Stacking of close-packed layers, with J₁, J₂, J₄ and K

An infinite stack of close-packed layers has each layer in position A, B or C, unlike the one below. Let σᵢ = +1 if the step to layer i is A→B, B→C or C→A, and −1 otherwise. The energy is the sum over i of w = −J₁σᵢ₋₁σᵢ − J₂σᵢ₋₂σᵢ − J₄σᵢ₋₄σᵢ − Kσᵢ₋₄σᵢ₋₃σᵢ₋₁σᵢ. Bound the least energy per layer, E₀, over all sequences, for (J₁, J₂, J₄, K) = (−2, 1, −2, −2), (6, −7, 4, 5) and (−4, 5, −4, −3).

Call a layer h if its two neighbours have the same position, and c otherwise. Then σ changes sign exactly at the h layers, so the letters fix every term. A sequence is a walk v → v′ on 8 states, the last three symbols, and w(x) is the cost of appending x. For any function u, u(v′) − u(v) telescopes, so E₀ ≥ min [w + u(v′) − u(v)] over all steps. Any cycle's mean cost is an upper bound, and the best u reaches the minimum mean cycle.

For (−2, 1, −2, −2), no step is cheaper than appending h to chh, so E₀ ≥ −2 − 1 − 2 − 2 = −7. Howard's policy iteration chooses one step p from each state, at first the cheapest. It keeps the best cycle, reroutes the states that miss it, and solves u(v) = w − (cycle mean) + u(v′) along p. The next round takes the steps of least w + u(v′). The table gives each round's p, after rerouting, and its u.

v | w(c) | w(h) | p₁ | u₁
ccc | 5 | −5 | h | −2
cch | 3 | −3 | h | 0
chc | 1 | −1 | h | 2
chh | 7 | −7 | h | 0
hcc | −3 | 3 | c | −2
hch | 3 | −3 | h | 0
hhc | 1 | −1 | h | 2
hhh | −1 | 1 | c | 4

Round 1: repeating (hchh) = 8H gives E₀ ≤ −3. Take u = u₁. Then no excess Δ = w + u(v′) − u(v) + 3 is negative:

v | u | Δ(c) | Δ(h)
ccc | −2 | 8 | 0
cch | 0 | 8 | 0
chc | 2 | 0 | 0
chh | 0 | 12 | 0
hcc | −2 | 0 | 8
hch | 0 | 8 | 0
hhc | 2 | 0 | 0
hhh | 4 | 0 | 4

Δ vanishes along hhh → hhc → hch → chh → hhh, which repeats (chhh), the polytype 8H with layers ABCBCBAB, so E₀ = (J₁ + 2J₄)/2 = −3. Other cycles, such as (ccchhh) = 12H, have no excess either. In all, 8 steps on 7 states lie on such cycles. The largest eigenvalue of their adjacency matrix is the root 1.1510 of x⁶ − x² − 1, whose logarithm, 0.141, is the residual entropy per layer. Now vary J₂ alone. As E₀ is concave, certificates at the crossings and limits (not shown) prove the whole table.

a ground state | E₀ | range
(ch) = 4H | J₂ | J₂ ≤ −3
(chhh) = 8H | −3 | −3 ≤ J₂ ≤ 1
(ccchhh) = 12H | (−8 − J₂)/3 | 1 ≤ J₂ ≤ 7
(h) = 2H | 2 − J₂ | J₂ ≥ 7

For (6, −7, 4, 5), no step is cheaper than appending c to chh, so E₀ ≥ −6 − 7 − 4 − 5 = −22.

v | w(c) | w(h) | p₁ | u₁
ccc | −8 | 8 | c | 0
cch | −14 | 14 | c | 20
chc | 0 | 0 | c | 26
chh | −22 | 22 | c | 14
hcc | 10 | −10 | c | 18
hch | −12 | 12 | c | 22
hhc | 2 | −2 | h | 28
hhh | −4 | 4 | c | 32

Round 1: repeating (c) = 3C gives E₀ ≤ −8. Take u = u₁. Then no excess Δ = w + u(v′) − u(v) + 8 is negative:

v | u | Δ(c) | Δ(h)
ccc | 0 | 0 | 36
cch | 20 | 0 | 16
chc | 26 | 0 | 4
chh | 14 | 0 | 48
hcc | 18 | 0 | 0
hch | 22 | 0 | 12
hhc | 28 | 0 | 0
hhh | 32 | 0 | 12

Δ vanishes along ccc → ccc, which repeats (c), the polytype 3C with layers ABC, so E₀ = −J₁ − J₂ − J₄ − K = −8. The only other such cycle, (cch) = 6H, shares no state with it, so there is no residual entropy. Now vary J₄ alone.

a ground state | E₀ | range
(ccch) = 8H | J₄ − 3 | J₄ ≤ −19/2
(cch) = 6H | (J₄ − 28)/3 | −19/2 ≤ J₄ ≤ 4
(c) = 3C | −4 − J₄ | J₄ ≥ 4

For (−4, 5, −4, −3), no step is cheaper than appending h to chh, so E₀ ≥ −4 − 5 − 4 − 3 = −16.

v | w(c) | w(h) | p₁ | u₁ | p₂ | u₂
ccc | 6 | −6 | h | −24 | h | 0
cch | 8 | −8 | h | −20 | h | 0
chc | −2 | 2 | c | −30 | c | 2
chh | 16 | −16 | h | −14 | h | 2
hcc | −8 | 8 | c | −30 | c | −2
hch | 10 | −10 | h | −22 | h | −2
hhc | 0 | 0 | c | −28 | c | 4
hhh | 2 | −2 | h | 0 | c | 12

Gaps are relative to the full range of the energy per layer, from the minimum to the maximum mean cycle, 12.
Round 1: repeating (h) = 2H gives E₀ ≤ −2. The worst step, hhh → hhc, gives E₀ ≥ 2 − 28 = −26, a gap of 200%.
Round 2: repeating (hhhccc) = 12H gives E₀ ≤ −6. Take u = u₂. Then no excess Δ = w + u(v′) − u(v) + 6 is negative:

v | u | Δ(c) | Δ(h)
ccc | 0 | 12 | 0
cch | 0 | 16 | 0
chc | 2 | 0 | 4
chh | 2 | 24 | 0
hcc | −2 | 0 | 16
hch | −2 | 20 | 0
hhc | 4 | 0 | 0
hhh | 12 | 0 | 4

Δ vanishes along hhh → hhc → hch → chh → hhh, which repeats (chhh), the polytype 8H with layers ABCBCBAB, so E₀ = (J₁ + 2J₄)/2 = −6. Other cycles, such as (ccchhh) = 12H, have no excess either. In all, 8 steps on 7 states lie on such cycles. The largest eigenvalue of their adjacency matrix is the root 1.1510 of x⁶ − x² − 1, whose logarithm, 0.141, is the residual entropy per layer. Now vary J₂ alone.

a ground state | E₀ | range
(ch) = 4H | 1 + J₂ | J₂ ≤ −7
(chhh) = 8H | −6 | −7 ≤ J₂ ≤ 5
(ccchhh) = 12H | (−13 − J₂)/3 | 5 ≤ J₂ ≤ 11
(h) = 2H | 3 − J₂ | J₂ ≥ 11